Making a bootstrap see the offset charge of a loop of four Josephson junctions

Superconducting islands 1, 2 and 3 and the ground, 0, are joined by the junctions 1–2, 1–3 (area 0.5), 2–0 (area 2) and 3–0. A junction of the default area, 1, has capacitance C and Josephson energy 1, in units of e²/2C. H = 4(n − g)ᵀc⁻¹(n − g) + V, where c is the capacitance matrix in units of C, nⱼ = −i ∂/∂φⱼ counts Cooper pairs, with no cut-off, the offset charges are g = (0.1, 0.75, 0.75), and
  V = −2 cos φ₂ − cos φ₃ − 0.5 cos(φ₁ − φ₃) − cos(φ₁ − φ₂).
Bound the ground energy E₀.

Bounds, including those on the charging energy, ε and the shift, are rounded outwards (lower ones down, upper ones up). Gaps and percentages come from the printed numbers.

Here c = [1.5, −1, −0.5; −1, 3, 0; −0.5, 0, 1.5], so the charging energy at g = 0 is (36n₁² + 24n₁n₂ + 24n₁n₃ + 16n₂² + 8n₂n₃ + 28n₃²)/9. With the offsets it is (3600n₁² + 2400n₁n₂ + 2400n₁n₃ + 1600n₂² + 800n₂n₃ + 2800n₃² − 4320n₁ − 3240n₂ − 5040n₃ + 3321)/900. With uⱼ = exp(iφⱼ), n − g has the same commutators as n, so squares alone can't prove more than the ground energy at g = 0. But charges are integers, which makes each of these products P nonnegative:
  n₁(n₁ − 1), n₂(n₂ − 1), n₃(n₃ − 1), (n₁ + n₂)(n₁ + n₂ − 1), (n₁ + n₃)(n₁ + n₃ − 1), (n₂ + n₃ − 1)(n₂ + n₃ − 2), (n₁ − n₃)(n₁ − n₃ + 1), (n₁ − n₂)(n₁ − n₂ + 1), (n₂ − n₃)(n₂ − n₃ − 1), (n₁ + n₂ + n₃ − 1)(n₁ + n₂ + n₃ − 2)

Subtracting
  0.8n₃(n₃ − 1)
leaves the charging energy (3600n₁² + 2400n₁n₂ + 2400n₁n₃ + 1600n₂² + 800n₂n₃ + 2080n₃² − 4320n₁ − 3240n₂ − 4320n₃ + 3321)/900, which is at least 0.1285 for all real n. Its offset can only raise the energy, so E₀ ≥ 0.1285 + min ε, where ε is the local energy of any exp F under (180n₁² + 120n₁n₂ + 120n₁n₃ + 80n₂² + 40n₂n₃ + 104n₃²)/45 + V. Take
  F = 0.54 cos φ₂ + 0.32 cos φ₃ + 0.14 cos(φ₁ − φ₃) + 0.22 cos(φ₁ − φ₂)
  ∂₁F = −0.14 sin(φ₁ − φ₃) − 0.22 sin(φ₁ − φ₂)
  ∂₂F = −0.54 sin φ₂ + 0.22 sin(φ₁ − φ₂)
  ∂₃F = −0.32 sin φ₃ + 0.14 sin(φ₁ − φ₃)
  ε = (−27480 − 5434 cos φ₁ − 58500 cos φ₂ − 14650 cos φ₃ + 575 cos(φ₁ − φ₃) − 17750 cos(φ₁ − φ₂) + 14580 cos 2φ₂ + 4320 cos(φ₂ + φ₃) − 7400 cos(φ₂ − φ₃) + 6656 cos 2φ₃ + 3780 cos(φ₁ + φ₂ − φ₃) + 2464 cos(φ₁ − 2φ₃) + 3520 cos(φ₁ − φ₂ + φ₃) − 7300 cos(φ₁ − φ₂ − φ₃) + 2970 cos(φ₁ − 2φ₂) + 2009 cos(2φ₁ − 2φ₃) + 3080 cos(2φ₁ − φ₂ − φ₃) + 4235 cos(2φ₁ − 2φ₂))/56250
A sum of squares proves ε ≥ −1.82, so E₀ ≥ −1.6915. On the charge states (−1, 2, 1), (0, 0, 1), (0, 1, 0), (0, 1, 1), (0, 2, 1), (1, 0, 1),
  H = [3.69, 0, 0, −0.5, 0, 0; 0, 1081/900, 0, −1, 0, 0; 0, 0, 1681/900, −0.5, 0, 0; −0.5, −1, −0.5, 241/900, −1, −0.5; 0, 0, 0, −1, 2.89, 0; 0, 0, 0, −0.5, 0, 2761/900],
and the vector (0.11, 0.52, 0.19, 1, 0.28, 0.13) gives E₀ ≤ −0.74.

Level L imposes ⟨O†O⟩ ≥ 0 on products of up to L of V's exponentials, or up to L − 1 and one charge, and ⟨O†PO⟩ ≥ 0 on products of up to L − 1. The duals are checked exactly. The gap is the distance to the best upper bound, relative to the shift E₀(g) − E₀(0) ≈ 0.138.

L | free moments | lower bound without P | with P | gap | seconds
1 | 38 | −1.65 | −1.60 | 3.9 | 0.06
2 | 340 | −1.2283 | −1.1040 | 0.34 | 9

A trial state with all |nⱼ| ≤ 9 gives E₀ ≤ −1.057. At g = 0, the last bound without P and a similar trial state put E₀(0) in [−1.2283, −1.1956], so the shift lies in [0.0916, 0.1713]. At level 2 the heaviest term with P is about 1.1 O†PO, with P = n₃(n₃ − 1) and O ≈ 1 + 0.1u₂ − 0.1u₃ − 0.1u₂⁻¹ + 0.1u₁u₂⁻¹ − 0.2u₁⁻¹u₂, rounded to tenths and without any smaller terms.

kept at level 2 (selected cases) | lower bound | part of the full gain
no P | −1.2283 | 0%
only ⟨P⟩ ≥ 0 | −1.1762 | 41.9%
only single islands' P | −1.1063 | 98.1%
only P = n₁(n₁ − 1) | −1.2106 | 14.2%
only P = n₂(n₂ − 1) | −1.2199 | 6.8%
only P = n₃(n₃ − 1) | −1.1141 | 91.9%
only P = (n₁ + n₂)(n₁ + n₂ − 1) | −1.2264 | 1.5%
only P = (n₁ + n₃)(n₁ + n₃ − 1) | −1.2028 | 20.5%
only P = (n₂ + n₃ − 1)(n₂ + n₃ − 2) | −1.2179 | 8.4%
only P = (n₁ + n₂ + n₃ − 1)(n₁ + n₂ + n₃ − 2) | −1.2053 | 18.5%
everything | −1.1040 | 100%

The last optimum without P has ⟨n⟩ = g, and its least ⟨P⟩ is ⟨n₃(n₃ − 1)⟩ = −0.11, which no integer charge allows.

As the first offset varies, with the products P shifted to follow it:

g₁ | E₀, from level 2 and a trial state
0 | [−1.086, −1.042]
0.2 | [−1.080, −1.030]
0.4 | [−0.923, −0.875]
0.6 | [−0.822, −0.770]
0.8 | [−0.954, −0.909]